Three strictly correlated electrons in a dome-shaped cloud

In continuous three-dimensional space, three electrons have a density ρ ∝ (1 − r²/4)² for r < 2. Pairs at distance d repel with w = 1/d. V is the least mean repulsion of any plan, a joint distribution of the 3 positions with density ρ.

Bounds on V are rounded outwards (lower ones down, upper ones up), and percentages come from the printed numbers.

A first bound uses only ∫r²ρ = 3·(4/3) = 4. As Σ_{i<j} d² = 3Σ|r_i|² − |Σr_i|², the mean d² of the 3 pairs is at most 1·4 = 4, and since w is falling and convex in d², V is at least 3 times w at that d²: V ≥ 1.50.

Upper bounds. The mean number N(r) within r is 1, 2 at r = 0.929, 1.28. Cut ρ into 1200 thin shells of equal weight, deal them into 400 equally likely configurations, optimize each one's angles and rotate it at random. Placing electrons at N(r) = t, 1 + t, 2 + t for 0 < t < 1 gives V ≤ 1.62791, the zigzag t, 2 − t, 2 + t gives 1.60594, and annealing the deal gives 1.59708 (2 s).

Lower bounds. Suppose w ≥ g = u(r) + u(r′) + Σ_{l≤L} K_l(r, r′) P_l(cos θ) at all radii and mutual angles θ, where each kernel K_l is positive semidefinite. Summed over all pairs and self-pairs, its term is a sum of squared multipole moments, which average at least those of ρ (zero for l > 0). So V ≥ 2∫ρu + ½∬ρρK₀ − ½Σ∫ρK_l(r, r). A semidefinite program finds g in 16 radial splines, and interval arithmetic checks it everywhere, lowering it slightly where needed. Gaps to the best plan are relative to its repulsion:
L | unknowns | V ≥ | gap | time | g at r = r′ = 1.1
0 | 136 | 1.40721 | 12% | 5 s | 0.455
1 | 272 | 1.59672 | 0.023% | 6 s | 0.615 + 0.180 cos θ
2 | 408 | no gain | 0.023% | 6 s | 0.615 + 0.180 cos θ
3 | 544 | 1.59673 | 0.022% | 6 s | 0.615 + 0.180 cos θ
Terms of g under 0.0005 in size are left out.

So 1.59673 ≤ V ≤ 1.59708. What follows is uncertified.

The bound's derivative approximates the Kantorovich potential v = δV/δρ; a trap −v would balance the repulsion. The last three columns are averages over the best plan, for an electron at r and for the count within r:
r | N(r) | ρ | v − v(1.6) | r² × outward force | distance to nearest neighbour | count's variance
0.51 | 0.20 | 0.34 | 0.552 | 0.12 | 1.7 | 0.16
0.76 | 0.60 | 0.29 | 0.424 | 0.31 | 1.6 | 0.24
0.89 | 0.90 | 0.25 | 0.353 | 0.43 | 1.6 | 0.26
1 | 1.19 | 0.22 | 0.294 | 0.54 | 1.7 | 0.20
1.1 | 1.48 | 0.19 | 0.241 | 0.64 | 1.7 | 0.32
1.2 | 1.77 | 0.16 | 0.189 | 0.74 | 1.7 | 0.54
1.3 | 2.05 | 0.13 | 0.138 | 0.83 | 1.7 | 0.61
1.4 | 2.32 | 0.10 | 0.0901 | 0.93 | 1.8 | 0.57
1.6 | 2.74 | 0.051 | 0 | 1.09 | 1.8 | 0.28

How closely the rounded series for g follow w at r = r′ = 1.1:
θ | w | L = 1 | L = 2 | L = 3
15° | 3.482 | 0.789 | 0.789 | 0.789
30° | 1.756 | 0.771 | 0.771 | 0.771
45° | 1.188 | 0.742 | 0.742 | 0.742
60° | 0.909 | 0.705 | 0.705 | 0.705
75° | 0.747 | 0.662 | 0.662 | 0.662
90° | 0.643 | 0.615 | 0.615 | 0.615
105° | 0.573 | 0.568 | 0.568 | 0.568
120° | 0.525 | 0.525 | 0.525 | 0.525
150° | 0.471 | 0.459 | 0.459 | 0.459
180° | 0.455 | 0.435 | 0.435 | 0.435

Each program's dual is a relaxed pair distribution. In any plan 3 + 2⟨Σ_{i<j} P_l(cos θ)⟩ is a mean square, but these distributions need to keep it nonnegative only for l ≤ L:
l | L = 1 | L = 2 | L = 3 | plan
1 | 0.03 | 0.03 | 0.03 | 0.02
2 | 2.3 | 2.3 | 2.3 | 2.3
3 | 6 | 6 | 6 | 5
4 | 1.4 | 1.4 | 1.4 | 1.5
5 | 2.5 | 2.5 | 2.5 | 2.5
6 | 5 | 5 | 5 | 5

Some of the plan's configurations, as radii and angles from the outermost, with their repulsion before rounding:
1.5 at 0°, 1.5 at 123°, 0.40 at 118°: repulsion 1.52
1.5 at 0°, 1.2 at 117°, 0.59 at 116°: repulsion 1.60
1.3 at 0°, 1.2 at 117°, 0.71 at 122°: repulsion 1.63
1.3 at 0°, 1.1 at 116°, 0.81 at 118°: repulsion 1.65
1.6 at 0°, 0.89 at 114°, 0.82 at 114°: repulsion 1.61